N-representability conditions along a potential curve: starting from 6 electrons in 5 orbitals of the cation OC=CO[SiH2+] with its O1–C2 bond stretched to 1.55 Å

We compare three geometries.
A. The cation C₂H₅O₂Si⁺ (SMILES OC=CO[SiH2+], with its heavy atoms numbered from the left), with its O1–C2 bond stretched from 1.35 to 1.55 Å. Bond lengths in Å: C2–C3 1.33.
B. The cation C₂H₅O₂Si⁺, with its O1–C2 bond stretched from 1.35 to 2.25 Å. Bond lengths in Å: C2–C3 1.33.
C. The cation C₂H₅O₂Si⁺, with its O1–C2 bond stretched from 1.35 to 3.25 Å. Bond lengths in Å: C2–C3 1.33.

We keep 6 electrons in 5 atom-centred combinations of RHF/6-31G orbitals, and freeze the other 40. They are 1 = p(C2), 2 = p(C3), 3 = p(O1), 4 = sp(O1→C2), 5 = sp(C2→O1). At B, 1 = pz(C2), 2 = pz(C3), 3 = pz(O1) and 4 = p(O1→C2). At C, 1 = pz(C2), 2 = pz(C3), 3 = pz(O1), 4 = p(O1→C2) and 5 = p(C2→O1).

H = Σ h_pq E_pq + ½ Σ (pq|rs)(E_pq E_rs − δ_qr E_ps), where E_pq = a_p†a_q + b_p†b_q, and a and b annihilate up and down electrons. Our bounds are for this finite model, defined by these rounded integrals, with h_pq = h_qp, (pq|rs) = (qp|rs) = (rs|pq) and all others zero. All energies are in millihartree. H leaves out the nuclear repulsion and the frozen electrons' energy, which change with the geometry, so only the gaps can be compared between geometries. Each integral is given at A/B/C.
h11 = −2358/−2035/−1808, h22 = −1800/−1661/−1542, h33 = −3109/−2840/−2643, h44 = −3470/−2888/−2536, h55 = −2707/−2228/−1895, h12 = −132/−147/−151, h13 = −79/−14/−2, h23 = −7/−1/1, h45 = −349/−80/−15
(11|11) = 613/609/609, (11|22) = 330/330/329, (11|33) = 303/223/159, (11|44) = 350/251/178, (11|55) = 593/555/541, (22|22) = 621/628/629, (22|33) = 202/164/128, (22|44) = 222/181/146, (22|55) = 315/312/312, (33|33) = 771/764/771, (33|44) = 748/677/643, (33|55) = 382/270/182, (44|44) = 955/751/662, (44|55) = 476/312/204, (55|55) = 757/657/617
(12|12) = 5/5/5, (13|13) = 2/0/0, (14|14) = 1/1/1, (15|15) = 55/40/35, (24|24) = 0/1/1, (25|25) = 1/1/2, (34|34) = 62/41/35, (35|35) = 3/1/0, (45|45) = 13/8/4
(11|12) = −9/−7/−6, (11|13) = −3/−3/0, (11|23) = 2/1/0, (11|45) = 0/−15/−20, (22|12) = −11/−9/−9, (22|13) = −3/−2/0, (22|23) = 4/1/0, (22|45) = −3/−7/−9, (33|12) = −3/−1/0, (33|13) = −4/−3/−1, (33|23) = 6/2/0, (33|45) = −13/−15/−11, (44|12) = −5/−2/−1, (44|13) = 0/−2/−1, (44|23) = 6/2/0, (44|45) = −7/−14/−11, (55|12) = −14/−9/−8, (55|13) = 3/−1/0, (55|23) = 2/1/0, (55|45) = 15/−10/−19
(12|45) = 0/1/1, (13|45) = 4/1/0, (14|15) = 2/0/0, (14|34) = 3/1/0, (14|35) = 2/1/0, (15|24) = 0/0/1, (15|25) = −4/−2/−2, (15|34) = 12/4/1, (15|35) = 7/2/0, (23|45) = −1/0/0, (24|34) = 1/0/0, (25|34) = −1/0/0, (34|35) = 3/−1/−1

We want one set of conditions that bounds the energy E of the lowest singlet well at all three geometries. Which are needed where? The variational 2-RDM (two-electron reduced density matrix) lower bound, or bootstrap, is a semidefinite program. Its unknowns are the one- and two-body moments (expectation values), and it minimizes ⟨H⟩ under conditions that the true state meets. The moments that it finds, the minimizer, need not be those of any state. They can be taken real, and averaged over spin rotations and the changes of orbitals' signs that leave H unchanged. We start with the sum rules ⟨N⟩ = 6, ⟨E_pq N⟩ = 6⟨E_pq⟩ and ⟨S²⟩ = 0, and with ⟨O†O⟩ ≥ 0 for every O that removes two electrons (the P condition), adds two (Q) or moves one (G). At each step we try further conditions, going on to larger ones, up to a limit, if none gains much. We shortlist them by their results, and from that list keep the cheapest that lowers the largest gap at least half as much as the best.

For orbital 1, say, α1 = a1†a1, β1 = b1†b1, α1′ = 1 − α1, n1 = E11, m1 = 2 − n1, q1 = n1 − 1, S1 is its spin, and z1 and s1 project on zero and single occupation. Numbers are computed in floating point unless they are called proved. Proved bounds are rounded outwards. Unproved energies and gains can be off by 1 in their last digit, as we round them so that they add up. Working uses the printed numbers, an expectation value given without working uses the unrounded moments, and a 0 may be a small number rounded.

The upper bounds come from trial states. Their main configurations are given as the number of electrons in each orbital, with their weights rounded down.
At A, the lowest singlet eigenvector is at −11173.758, with 11211 37.6%, 11220 22.6%, 02211 8.8%, 20211 7.5%, 11202 5.8%, 20220 5.3%.
At B, the lowest singlet eigenvector is at −9570.611, with 11211 47.2%, 11220 19.3%, 02211 10.2%, 20211 9.9%, 20220 5.8%, 02220 2.9%.
At C, the lowest singlet eigenvector is at −8690.604, with 11211 58.5%, 02211 13.2%, 20211 11.6%, 11220 9.7%, 20220 3.3%, 11202 1.4%.

Step 1. P, Q and G leave gaps of 1.489, 2.537 and 3.120.

We look at A. We show a few of the moments, rounded, in units of 10⁻⁴. We mostly pick ones that differ a lot from the trial state's, or that a test below depends on.
moment | meaning | trial state | minimizer
S1·S4 | spin correlation of p(C2) and sp(O1→C2) | −166 | −255
S1·S5 | spin correlation of p(C2) and sp(C2→O1) | 157 | 250
S2·S4 | spin correlation of p(C3) and sp(O1→C2) | 150 | 244
S2·S5 | spin correlation of p(C3) and sp(C2→O1) | −158 | −250
S4·S5 | spin correlation of sp(O1→C2) and sp(C2→O1) | −4198 | −4222
E43² | a pair from p(O1) to sp(O1→C2) | −78 | −126
E51² | a pair from p(C2) to sp(C2→O1) | −60 | −119
Against the trial state, the minimizer changes the terms of H that move no electrons by −2.47. Among the others, it saves most on moving a pair from p(C2) to sp(C2→O1) (−0.32), then a pair from p(O1) to sp(O1→C2) (−0.30), then two electrons from p(C2) and p(O1) to sp(O1→C2) and sp(C2→O1) (−0.12).

To find the numbered tests, we scan thousands of simple inequalities at the minimizer, and pick a few that it breaks, favouring short ones with a large estimated gain.

Erdahl's T1 condition is ⟨O†O + OO†⟩ ≥ 0 for any sum O of products of three annihilators. The three-body terms cancel.
(1) This tests the amplitude for moving two electrons from p(C2) and sp(O1→C2) to p(C3) and sp(C2→O1) with the T1 operators u = b1a4a5, v = a1a4b5 and w = a2a5b5, writing (u,v) for ⟨u†v + vu†⟩.
(u,u) = ⟨β1α4α5 + β1′α4′α5′⟩ = ⟨¼ + ¼ q1q4 + ¼ q1q5 + ¼ q4q5 − ⅓ S1·S4 − ⅓ S1·S5 + ⅓ S4·S5⟩ = 2500 + ¼(357) + ¼(−350) + ¼(−4358) − ⅓(−255) − ⅓(250) + ⅓(−4222) ≈ 6.6
(v,v) = ⟨α1α4β5 + α1′α4′β5′⟩ = ⟨¼ + ¼ q1q4 + ¼ q1q5 + ¼ q4q5 + ⅓ S1·S4 − ⅓ S1·S5 − ⅓ S4·S5⟩ = 2500 + ¼(357) + ¼(−350) + ¼(−4358) + ⅓(−255) − ⅓(250) − ⅓(−4222) ≈ 2651
(w,w) = ⟨α2α5β5 + α2′α5′β5′⟩ = ⟨½ − ½ s5 + ½ q2q5⟩ = 5000 − ½(5639) + ½(90) = 2225.5
(u,v) = ⟨−a1†b5†b1a5⟩ = ⟨⅔ S1·S5⟩ = ⅔(250) ≈ 167
(u,w) = ⟨a2†b5†b1a4⟩ = ⟨⅙ E21E54 + ⅓ E51E24⟩ = ⅙(8824) + ⅓(−4128) ≈ 95
(v,w) = ⟨a2†a5†a4a1⟩ = ⟨⅙ E21E54 − ⅙ E51E24⟩ = ⅙(8824) − ⅙(−4128) ≈ 2159
For O = 18u − 2v + w, (O,O) = 324(6.6) + 4(2651) + 2225.5 − 72(167) + 36(95) − 4(2159) ≈ −2272, which is impossible. The trial state gives 1381.

We look at B.
moment | meaning | trial state | minimizer
s4 | p(O1→C2) singly occupied | 6764 | 6804
s5 | sp(C2→O1) singly occupied | 6764 | 6808
S1·S5 | spin correlation of pz(C2) and sp(C2→O1) | 310 | 469
S2·S4 | spin correlation of pz(C3) and p(O1→C2) | 309 | 466
E51² | a pair from pz(C2) to sp(C2→O1) | −62 | −185
Against the trial state, the minimizer changes the terms of H that move no electrons by −4.83. Among the others, it saves most on moving a pair from pz(C2) to sp(C2→O1) (−0.49).

(2) X = q4 + q5, the electrons in p(O1→C2) and sp(C2→O1) less 2, takes integer values, so X² ≥ X.
⟨X⟩ = ⟨q4 + q5⟩ = 2450 + (−2417) = 33
⟨X²⟩ = ⟨2 − s4 − s5 + 2 q4q5⟩ = 20000 − 6804 − 6808 + 2(−3187) = 14
⟨½X(X − 1)⟩ = ½(14) − ½(33) = −9.5, which is impossible. The trial state gives 2.8. Mixing in 9.5/12.3 ≈ 77% of the trial state would repair it, so alone it can close at most that much of the gap.

We look at C.
moment | meaning | trial state | minimizer
q2q4 | excess electrons in pz(C3) times excess electrons in p(O1→C2) | −223 | −327
S1·S5 | spin correlation of pz(C2) and p(C2→O1) | 438 | 667
S2·S4 | spin correlation of pz(C3) and p(O1→C2) | 438 | 666
S2·S5 | spin correlation of pz(C3) and p(C2→O1) | −487 | −683
E51² | a pair from pz(C2) to p(C2→O1) | −33 | −108
Against the trial state, the minimizer changes the terms of H that move no electrons by −5.42. Among the others, it saves most on moving a pair from pz(C2) to p(C2→O1) (−0.26), then an electron from p(O1→C2) to p(C2→O1) (−0.10).

(3) This tests the spins and occupations of pz(C2), pz(C3) and p(O1→C2) with the T1 operators u = a1a2b4, v = a4a5b5 and w = a1b2a4.
(u,u) = ⟨α1α2β4 + α1′α2′β4′⟩ = ⟨¼ + ¼ q1q2 + ¼ q1q4 + ¼ q2q4 + ⅓ S1·S2 − ⅓ S1·S4 − ⅓ S2·S4⟩ = 11
(v,v) = ⟨α4α5β5 + α4′α5′β5′⟩ = ⟨½ − ½ s5 + ½ q4q5⟩ = 1
(w,w) = ⟨α1β2α4 + α1′β2′α4′⟩ = ⟨¼ + ¼ q1q2 + ¼ q1q4 + ¼ q2q4 − ⅓ S1·S2 + ⅓ S1·S4 − ⅓ S2·S4⟩ = 3059
(u,v) = 0
(u,w) = ⟨−a2†b4†b2a4⟩ = ⟨⅔ S2·S4⟩ = 444
(v,w) = ⟨a5†b5†b2a1⟩ = ⟨½ E51E52⟩ = −87
For O = 9u − 2v − w, (O,O) = 81(11) + 4(1) + 3059 − 36(0) − 18(444) + 4(−87) = −4386, which is impossible. The trial state gives 551.

(4) An odd number of electrons in pz(C2), pz(C3), p(O1→C2) and p(C2→O1) leaves a net spin. With Y = q1 + q2 − q4 − q5 + 1 and T = S1 + S2 + S4 + S5, Y + 2Tz is odd, so its square is at least 1, and averaging over rotations gives 3Y² + 4T² ≥ 3.
⟨Y²⟩ = ⟨5 + 2 q1 + 2 q2 − 2 q4 − 2 q5 − s1 − s2 − s4 − s5 + 2 q1q2 − 2 q1q4 − 2 q1q5 − 2 q2q4 − 2 q2q5 + 2 q4q5⟩ = 9921
⟨T²⟩ = ⟨¾ s1 + ¾ s2 + ¾ s4 + ¾ s5 + 2 S1·S2 + 2 S1·S4 + 2 S1·S5 + 2 S2·S4 + 2 S2·S5 + 2 S4·S5⟩ = 2
⟨3Y² + 4T² − 3⟩ = 3(9921) + 4(2) − 30000 = −229, which is impossible. The trial state gives 37.

T2 is like T1, but for products of a creator followed by two annihilators. Braces limit O to some orbitals. Three sets in braces give the orbitals for each of O's three factors. Doublet or quartet limits O to that spin. We can ask that a few orbitals have a positive reduced density matrix, with only the electron numbers and spins that the other orbitals can complete. Its higher moments are new unknowns, shared with any other condition on those orbitals.
A condition's cost is its number of Lagrange multipliers: one for an equation or inequality, and r(r + 1)/2 for each spin block with r rows, which makes 1000 for P, Q and G. Its gain is the rise in the bound when we add it and solve again.
To search for good orbitals for a type of condition, we estimate the gains of many choices at one geometry, solve with up to three of the most promising, and list the best at that geometry. Other candidates may just take the orbitals of a numbered test. In all we solve with 17 conditions, and list 13.
condition | cost | gain at A | gain at B | gain at C | largest gap
(2) alone | 1 | 0.007 | 0.075 | 0.064 | 3.056
(4) alone | 1 | 0.000 | 0.000 | 0.063 | 3.057
(3) alone | 1 | 0.000 | 0.000 | 1.088 | 2.537
(1) with any coefficients | 6 | 0.138 | 0.553 | 1.040 | 2.080
(3) with any coefficients | 6 | 0.000 | 0.121 | 1.120 | 2.416
density matrix of {4,5} | 15 | 0.014 | 0.075 | 0.065 | 3.055
T1 on {5}{1,2}{4,5} | 24 | 0.321 | 0.909 | 1.332 | 1.788
T2 on {1,2}†{4}{4,5} | 24 | 0.497 | 0.897 | 1.305 | 1.815
(4) for every choice of orbitals | 30 | 0.000 | 0.000 | 0.076 | 3.044
T2 on {4,5}†{1,2}{1,2} | 39 | 0.633 | 1.050 | 1.693 | 1.487
quartet T2 on {2,4,5} | 45 | 0.265 | 0.808 | 1.309 | 1.811
quartet T1 | 55 | 0.000 | 0.000 | 0.000 | 3.120
T1 on {1,4,5}{1,4,5}{2,4,5} | 163 | 0.451 | 1.250 | 2.104 | 1.287
We keep (1) with any coefficients, and the gaps become 1.351, 1.984 and 2.080.

Step 2. The largest gap is at C.
moment | meaning | trial state | minimizer
q4q5 | excess electrons in p(O1→C2) times excess electrons in p(C2→O1) | −1652 | −1677
S2·S4 | spin correlation of pz(C3) and p(O1→C2) | 438 | 532
S2·S5 | spin correlation of pz(C3) and p(C2→O1) | −487 | −583
E54 | an electron from p(O1→C2) to p(C2→O1) | 6713 | 6731
E21n2 | an electron from pz(C2) to pz(C3), times electrons in pz(C3) | 4530 | 4476

(5) An odd number of electrons in pz(O1) and p(O1→C2) leaves a net spin. With Y = m3 − q4 − 2 q5 and T = S3 + S4, Y + 2Tz is odd, so 3Y² + 4T² ≥ 3.
⟨Y²⟩ = ⟨5 + m3 + 2 z3 − s4 − 4 s5 − 2 m3q4 − 4 m3q5 + 4 q4q5⟩ = 50000 + 15 + 2(1) − 8305 − 4(8328) − 2(14) − 4(−1) + 4(−1677) = 1668
⟨T²⟩ = ⟨¾ s3 + ¾ s4 + 2 S3·S4⟩ = ¾(13) + ¾(8305) + 2(0) = 6238.5
⟨3Y² + 4T² − 3⟩ = 3(1668) + 4(6238.5) − 30000 = −42, which is impossible. The trial state gives 32.

(6) This tests the amplitude for moving two electrons from pz(C2) and pz(C3) to p(C2→O1) with the T1 operators u = a1b1a2, v = a1a2b2 and w = a2a5b5.
(u,u) = ⟨α1β1α2 + α1′β1′α2′⟩ = ⟨½ − ½ s1 + ½ q1q2⟩ = 5000 − ½(6961) + ½(−3036) = 1.5
(v,v) = ⟨α1α2β2 + α1′α2′β2′⟩ = ⟨½ − ½ s2 + ½ q1q2⟩ = 5000 − ½(6963) + ½(−3036) = 0.5
(w,w) = ⟨α2α5β5 + α2′α5′β5′⟩ = ⟨½ − ½ s5 + ½ q2q5⟩ = 5000 − ½(8328) + ½(358) = 1015
(u,v) = ⟨b2†b1 − b2†b1α1 − b2†b1α2⟩ = ⟨−½ E21n2 + ½ E21m1⟩ = −½(4476) + ½(4495) = 9.5
(u,w) = ⟨a5†b5†b1a1⟩ = ⟨½ E51²⟩ = ½(−151) = −75.5
(v,w) = ⟨−a5†b5†b2a1⟩ = ⟨−½ E51E52⟩ = −½(−158) = 79
For O = 7u − 7v + w, (O,O) = 49(1.5) + 49(0.5) + 1015 − 98(9.5) + 14(−75.5) − 14(79) = −1981, which is impossible. The trial state gives 617.

We solve with 16 conditions, and list 9.
condition | cost | gain at A | gain at B | gain at C | largest gap
(5) for every choice of orbitals | 30 | 0.053 | 0.000 | 0.018 | 2.062
T1 on {1,2,5} | 37 | 0.029 | 0.000 | 0.327 | 1.984
quartet T2 on {2,4,5} | 45 | 0.139 | 0.299 | 0.270 | 1.810
quartet T2 on {1,2,5} | 45 | 0.040 | 0.000 | 0.293 | 1.984
(6) for every choice of orbitals | 60 | 0.000 | 0.000 | 0.225 | 1.984
density matrix of {3,4,5} | 91 | 0.269 | 0.284 | 0.255 | 1.825
T1 on {1,2}{1,5}{2,4,5} | 130 | 0.397 | 0.785 | 1.012 | 1.199
T1 on {1,2}{2,4,5}{2,4,5} | 130 | 0.213 | 0.603 | 1.083 | 1.381
T2 on {4,5}†{1,2}{4,5} | 172 | 0.381 | 0.542 | 0.769 | 1.442
We keep T1 on {1,2}{1,5}{2,4,5}, and the gaps become 0.954, 1.199 and 1.068.

Step 3. The largest gap is at B.
moment | meaning | trial state | minimizer
s5 | sp(C2→O1) singly occupied | 6764 | 6799
S2·S4 | spin correlation of pz(C3) and p(O1→C2) | 309 | 360
S2·S5 | spin correlation of pz(C3) and sp(C2→O1) | −339 | −402
E13 | an electron from pz(O1) to pz(C2) | 683 | 745
E54m4 | an electron from p(O1→C2) to sp(C2→O1), times holes in p(O1→C2) | 2283 | 2261

(7) This tests the amplitude for moving two electrons from pz(O1) to p(O1→C2) and sp(C2→O1) with the T1 operators u = a4a5b5, v = a4b4a5 and w = a3b3a5.
(u,u) = ⟨α4α5β5 + α4′α5′β5′⟩ = ⟨½ − ½ s5 + ½ q4q5⟩ = −3, which is already impossible
(v,v) = ⟨α4β4α5 + α4′β4′α5′⟩ = ⟨½ − ½ s4 + ½ q4q5⟩ = 9
(w,w) = ⟨α3β3α5 + α3′β3′α5′⟩ = ⟨½ − ½ m3 + ½ q5 + z3 − ½ m3q5⟩ = 3776
(u,v) = ⟨b5†b4 − b5†b4α4 − b5†b4α5⟩ = ⟨−½ E54n5 + ½ E54m4⟩ = −7
(u,w) = ⟨−a4†b5†b3a3⟩ = ⟨−½ E43E53⟩ = −102
(v,w) = ⟨a4†b4†b3a3⟩ = ⟨½ E43²⟩ = −34
For O = 20u + 9v + w, (O,O) = 400(−3) + 81(9) + 3776 + 360(−7) + 40(−102) + 18(−34) = −3907, which is impossible. The trial state gives 2180. So alone it can close at most 3907/6087 ≈ 64% of the gap.

(8) An odd number of electrons in pz(C2), pz(C3), pz(O1) and sp(C2→O1) leaves a net spin. With Y = q1 + q2 − m3 − q5 and T = S1 + S2 + S3 + S5, Y + 2Tz is odd, so 3Y² + 4T² ≥ 3.
⟨Y²⟩ = ⟨3 + m3 − s1 − s2 + 2 z3 − s5 + 2 q1q2 − 2 q1m3 − 2 q1q5 − 2 q2m3 − 2 q2q5 + 2 m3q5⟩ = 3202
⟨T²⟩ = ⟨¾ s1 + ¾ s2 + ¾ s3 + ¾ s5 + 2 S1·S2 + 2 S1·S3 + 2 S1·S5 + 2 S2·S3 + 2 S2·S5 + 2 S3·S5⟩ = 5082
⟨3Y² + 4T² − 3⟩ = 3(3202) + 4(5082) − 30000 = −66, which is impossible. The trial state gives 62. So alone it can close at most 66/128 ≈ 52% of the gap.

T2′ extends T2 by letting each of its two squares add its own single annihilators, on any of the same orbitals, to O.
We solve with 16 conditions, and list 11. From a long list like this one we also drop some at random, but never the best of all at that geometry.
condition | cost | gain at A | gain at B | gain at C | largest gap
(7) alone | 1 | 0.060 | 0.072 | 0.000 | 1.127
(8) alone | 1 | 0.008 | 0.020 | 0.001 | 1.179
(8) for every choice of orbitals | 20 | 0.008 | 0.020 | 0.001 | 1.179
T1 on {1,2}{1,2}{2,3} | 22 | 0.097 | 0.231 | 0.012 | 1.056
T1 on {5}{3,4}{3,4,5} | 22 | 0.102 | 0.112 | 0.007 | 1.087
T1 on {3,4,5} | 37 | 0.115 | 0.112 | 0.007 | 1.087
T1 on {1,2,3} | 37 | 0.114 | 0.267 | 0.013 | 1.055
T2′ on {1,2}†{4,5}{4,5} | 139 | 0.121 | 0.122 | 0.245 | 1.077
T1 on {1,2,3,5} | 220 | 0.124 | 0.348 | 0.034 | 1.034
density matrices of {1,2,3}, {1,4,5} and {2,4,5} | 273 | 0.600 | 0.566 | 0.644 | 0.633
quartet T2 on {1,2,3,5}†{1,4,5}{2,4,5} | 300 | 0.263 | 0.449 | 0.082 | 0.986
We keep the density matrices of {1,2,3}, {1,4,5} and {2,4,5}, and the gaps become 0.354, 0.633 and 0.424.

Step 4. The largest gap is at B.
moment | meaning | trial state | minimizer
m3 | holes in pz(O1) | 61 | 76
q2 | excess electrons in pz(C3) | −218 | −201
S2·S3 | spin correlation of pz(C3) and pz(O1) | −30 | −37
E13 | an electron from pz(O1) to pz(C2) | 683 | 746
E23 | an electron from pz(O1) to pz(C3) | −675 | −737

We solve with 18 conditions, and list 9.
condition | cost | gain at A | gain at B | gain at C | largest gap
T1 on {1,2,3} | 37 | 0.000 | 0.000 | 0.000 | 0.633
T1 on {1,2}{1,2}{4,5} | 39 | 0.000 | 0.061 | 0.000 | 0.572
quartet T1 | 55 | 0.000 | 0.000 | 0.000 | 0.633
T2′ on {1,2,3}†{4,5}{4,5} | 259 | 0.000 | 0.039 | 0.055 | 0.594
quartet T2 on {1,2,4,5} | 300 | 0.021 | 0.018 | 0.077 | 0.615
T1 on {1,2,3}{1,2,3}{2,3,4,5} | 379 | 0.072 | 0.103 | 0.006 | 0.530
density matrix of {1,2,4,5} | 475 | 0.278 | 0.597 | 0.420 | 0.076
all of T1 | 875 | 0.166 | 0.220 | 0.091 | 0.413
quartet T2 | 1275 | 0.182 | 0.227 | 0.095 | 0.406
We keep the density matrix of {1,2,4,5}, and the gaps become 0.076, 0.036 and 0.004.

The non-parallelity error, the largest gap less the smallest, has gone from 1.631 to 0.072. For comparison, P, Q and G would leave 0.244, 0.525 and 0.618 with all of T1 at a cost of 875, or 0.009, 0.037 and 0.129 with all of T2′ at a cost of 10455.

For the conditions that we kept, the Lagrange multipliers write H as a constant plus terms with nonnegative expectation values (a sum-of-squares certificate, too long to print). Rounding them and the trial states, checking in exact arithmetic and rounding the result outwards proves −11173.835 ≤ E(A) ≤ −11173.757, −9570.648 ≤ E(B) ≤ −9570.611 and −8690.609 ≤ E(C) ≤ −8690.603.
Evaluating the certificate in the trial state shows where the remaining gap at A is, rounded so as to add up: 0.011 in P, 0.026 in Q, 0.034 in G, 0.002 in the density matrices of {1,2,3}, {1,4,5} and {2,4,5} and 0.003 in the density matrix of {1,2,4,5}. The other conditions have under 0.001 each.